A particle in a convex heptagon

The vertices are A(1, 0), B(5, 0), C(6, 3), D(5, 5), E(4, 6), F(0, 2) and G(0, 1). Bound the lowest eigenvalue λ of the continuum −∇² with hard walls.

Bounds are rounded outwards (lower ones down, upper ones up), and mean energies are rounded up. Gaps and errors come from the printed bounds.

Each side has a linear function d that vanishes on it, and a point's distance from it is d/|∇d|.

side | function | length | value at (3, 2) | length/distance
AB | d₁ = y | 4 | 2 | 2
BC | d₂ = y + 15 − 3x | √10 | 8 | 5/4
CD | d₃ = 15 − 2x − y | √5 | 7 | 5/7
DE | d₄ = 10 − x − y | √2 | 5 | 2/5
EF | d₅ = x + 2 − y | 4√2 | 3 | 8/3
FG | d₆ = x | 1 | 3 | 1/3
GA | d₇ = x + y − 1 | √2 | 4 | 1/2

The area is S = 23.5, the perimeter P = 18.884, and the last column adds up to Q = 7.8643. As 2d₁ + d₂ + 3d₅ = 21, the inradius is R ≤ 21/(2 + √10 + 3√2) ≤ 2.233. With j = 2.4048255… the first zero of J₀, the classical inequalities for convex regions give:

name | inequality | bound
Hersch | λ ≥ (π/2R)² | 0.4948
Makai | λ ≥ (πP/4S)² | 0.3983
Faber–Krahn | λ ≥ πj²/S | 0.7731
Pólya–Szegő | λ ≤ j²Q/2S | 0.9677
Pólya | λ ≤ (πP/2S)² | 1.594

Next, |∇ψ|² = (1/2)(∂xψ − ∂yψ)² + (1/2)(∂xψ + ∂yψ)². The longest chords in these directions are (7/2)×(1, −1) (between B and (3/2, 7/2)) and (9/2)×(1, 1) (between G and (9/2, 11/2)). On a chord t×v, the squared derivative along v costs at least π²/t², so λ ≥ π²(2/49 + 2/81) ≥ 0.6465.

Barta's bound is the infimum of −∇²φ/φ for a positive φ. With φ = d₁^0.6 d₂^0.8 d₃^0.1 d₄^0.8 d₅^0.9 d₆^0.1 d₇^0.5 that ratio is

0.24/d₁² + 1.6/d₂² + 0.45/d₃² + 0.32/d₄² + 0.18/d₅² + 0.09/d₆² + 0.5/d₇² − 0.96/(d₁d₂) + 0.12/(d₁d₃) + 0.96/(d₁d₄) + 1.08/(d₁d₅) − 0.6/(d₁d₇) − 0.8/(d₂d₃) − 2.56/(d₂d₄) + 5.76/(d₂d₅) + 0.48/(d₂d₆) + 1.6/(d₂d₇) − 0.48/(d₃d₄) + 0.18/(d₃d₅) + 0.04/(d₃d₆) + 0.3/(d₃d₇) + 0.16/(d₄d₆) + 1.6/(d₄d₇) − 0.18/(d₅d₆) − 0.1/(d₆d₇).

Exact Bernstein coefficients on 16 triangles show it to be at least 0.585. At (3.9, 2.4), where d = (2.4, 5.7, 4.8, 3.7, 3.5, 3.9, 5.3), it is 0.5869. This bound is below Faber–Krahn's.

Crouzeix–Raviart elements prove λ₂ ≥ 1.81, so Temple's bound is mean − variance/(1.81 − mean). The trial states are d₁d₂d₃d₄d₅d₆d₇ times a polynomial. The mean energy and variance below belong to the polynomial that is best for Temple, and Rayleigh's upper bound has its own.

degree | terms | mean | variance | Temple | Rayleigh | gap/Rayleigh | time
0 | 1 | 0.9327 | 0.2691 | 0.6259 | 0.9327 | 33% | 5 ms
1 | 3 | 0.9400 | 0.21673 | 0.6908 | 0.9172 | 25% | 6 ms
2 | 6 | 0.92972 | 0.1924 | 0.7111 | 0.8841 | 20% | 8 ms
4 | 15 | 0.9240 | 0.1559 | 0.7480 | 0.8740 | 14% | 10 ms
6 | 28 | 0.9177 | 0.1303 | 0.7716 | 0.8708 | 11% | 20 ms
8 | 45 | 0.9104 | 0.1075 | 0.7909 | 0.86965 | 9.1% | 30 ms

Lehmann–Goerisch with 811 quintic finite-element functions gives 0.8688117 ≤ λ ≤ 0.8688129. Measured from the latter, Temple's error at degree 8 is about 93 times Rayleigh's. At D, with 161.6°, ψ grows as r^1.11, but these polynomials as r².